The kinetic energy of phenylacetylene from density matrices under an energy cap

Phenylacetylene, C₈H₆, is the planar ring C(CCH)–CH–CH–CH–CH–CH, numbered 1 to 6 in that order, with C7–C8 on C1. The ring atoms lie on a circle in the yz plane, with z pointing from its centre to C1 and numbers increasing from +z towards +y, and outside bonds are radial. Its bonds, and their symmetric copies, are C1–C2 = 1.41, C2–C3 = 1.40, C3–C4 = 1.40, C1–C7 = 1.43, C7–C8 = 1.21 and C–H = 1.09 Å. Ĥ is the Coulomb Hamiltonian of 8 π electrons (46 more are frozen) in 8 orbitals: π₁² π₂² π₃² π₄² of Hartree–Fock (RHF) in cc-pVDZ, and the 4 virtual π combinations closest to the STO-3G space. Its rounded integrals define a finite-basis problem, not the continuum one. Energies are in mEh, with totals counted from E(RHF) = −306.400 Eh. The Fock levels are π₁ −520 (24% on C1), π₂ −425 (34% on C7), π₃ −343, π₄ −317, π₅ 192, π₆ 232, π₇ 373 (28% on C7) and π₈ 489 (24% on C1). Percentages are uncertified weights of orbitals on atoms and, below, of vectors in excitations i → a of the RHF determinant (only the largest are listed).

ψ is the lowest of 924 ¹A₁ states (in C₂v), and A is the kinetic energy, ½Σp² over the 8 active electrons (in Eh). Operators are projected on these states. Enclose ⟨A⟩ in ψ by semidefinite programs over the 616 elements of the one- and two-electron density matrices, given the electron number N, the spin S and an upper bound U on the energy. Bounds are rounded outwards. Widths are taken from the printed bounds; other table entries, intermediate steps and diagnostics use unrounded values.

The one-electron matrix of A has the rounded eigenvalues 0.876, 1, 1.031, 1.108, 1.926, 2.003, 2.203, 2.445. Filling the unrounded ones from either end with 4 pairs gives A₋ = 8.03 ≤ A ≤ A₊ = 17.16. Shell by shell, RHF gives 2×0.882 (π₁) + 2×1.006 (π₂) + 2×1.031 (π₃) + 2×1.100 (π₄) ≈ 8.04. Every state has ⟨O†O⟩ ≥ 0 for O ~ aa (D), a†a† (Q) and a†a (G), and ⟨O†O + OO†⟩ ≥ 0 for aaa (T1). For O ~ a†a that keep its spin and spatial symmetry, the eigenstate ψ also obeys 16 Brillouin equations ⟨[Ĥ, O]⟩ = 0 (B) and, being the lowest, stability, ⟨[O†, [Ĥ, O]]⟩ ≥ 0 (St). So ⟨A⟩ lies between the extremes of A over all density matrices that pass these tests and have ⟨Ĥ⟩ ≤ U; no gap is needed. With U = −88.99, from full CI, verified dual solutions give these intervals, whose widths are in units of 0.255, the distance from RHF's 8.039 to the uncertified true 8.294:
conditions | largest block | seconds | energy ≥ | ⟨A⟩ | width
D and occupations ≤ 2 | 24 | 0.84 | −1822 | [8.03, 14.88] | 27
DQ | 24 | 1.4 | −579 | [8.05, 13.19] | 20
DQG | 40 | 2.9 | −104 | [8.15, 8.59] | 1.7
DQG + B | 40 | 2.9 | −104 | [8.15, 8.58] | 1.7
DQG + T1 | 94 | 10 | −92.4 | [8.21, 8.43] | 0.86
DQG + T1 + B | 94 | 10 | −92.4 | [8.21, 8.43] | 0.86

B removes under 3% of the DQG width. It cannot raise the energy bound, since the relaxed set is closed under orbital rotations. T1 takes the distance from that bound to U from 15.01 to 3.41, for which a square-root law predicts a width of 0.44×√(3.41/15.01) ≈ 0.21; it is 0.22. Keeping occupations between 0 and 2, DQG + B gives [8.13, 8.64] without D, [8.14, 8.61] without Q and [8.05, 13.19] without G.

On states of this N and S, with the squares O†O sorted by O's spin, the DQG certificates read, with rounded multipliers, A − 8.15 ⪰ 0.00484(U − Ĥ) + squares, whose mean in ψ includes 43% from triplet G, 28% from singlet G and 9.3% from singlet D; and 8.59 − A ⪰ 0.0101(U − Ĥ) + squares, whose mean in ψ includes 37% from singlet G, 29% from triplet G and 20% from singlet D. DQG's extreme one-electron density matrices (uncertified) differ most in:
element | of A | at the minimum | in ψ | at the maximum
π₅ | 1.934 | 0.037 | 0.087 | 0.184
π₄ | 1.1 | 1.964 | 1.918 | 1.825
π₃ | 1.031 | 1.968 | 1.922 | 1.833
π₆ | 2.003 | 0.033 | 0.078 | 0.167
The minimum has |⟨[Ĥ, O]⟩| = 25 for the rotation of π₄ into π₈, and a violated doublet T1 condition, led by a(π₃) a(π₃) a(π₆). The maximum has |⟨[Ĥ, O]⟩| = 18 for the rotation of π₄ into π₈, and a violated doublet T1 condition, led by a(π₃) a(π₃) a(π₆).

Looser caps give these intervals, beside the extremes over genuine states under the same cap:
cap U | all ¹A₁ states (uncertified) | DQG | DQG + B | DQG + B + St
none | – | [8.03, 17.16] | [8.03, 17.14] | [8.03, 12.97]
0 (RHF) | [8.03, 9.07] | [8.03, 9.17] | [8.03, 9.17] | [8.03, 9.17]
−81.8 (CISD) | [8.17, 8.46] | [8.12, 8.65] | [8.12, 8.65] | [8.12, 8.65]
−88.99 (full CI) | [8.2902, 8.2982] | [8.15, 8.59] | [8.15, 8.58] | [8.15, 8.58]

With no cap, B and St leave 54% of DQG's interval, and B alone 99.8%. The RHF value, 8.039, is first excluded by DQ, and DQG + T1 proves that correlation in this space raises ⟨A⟩ by 0.17 to 0.40 Eh.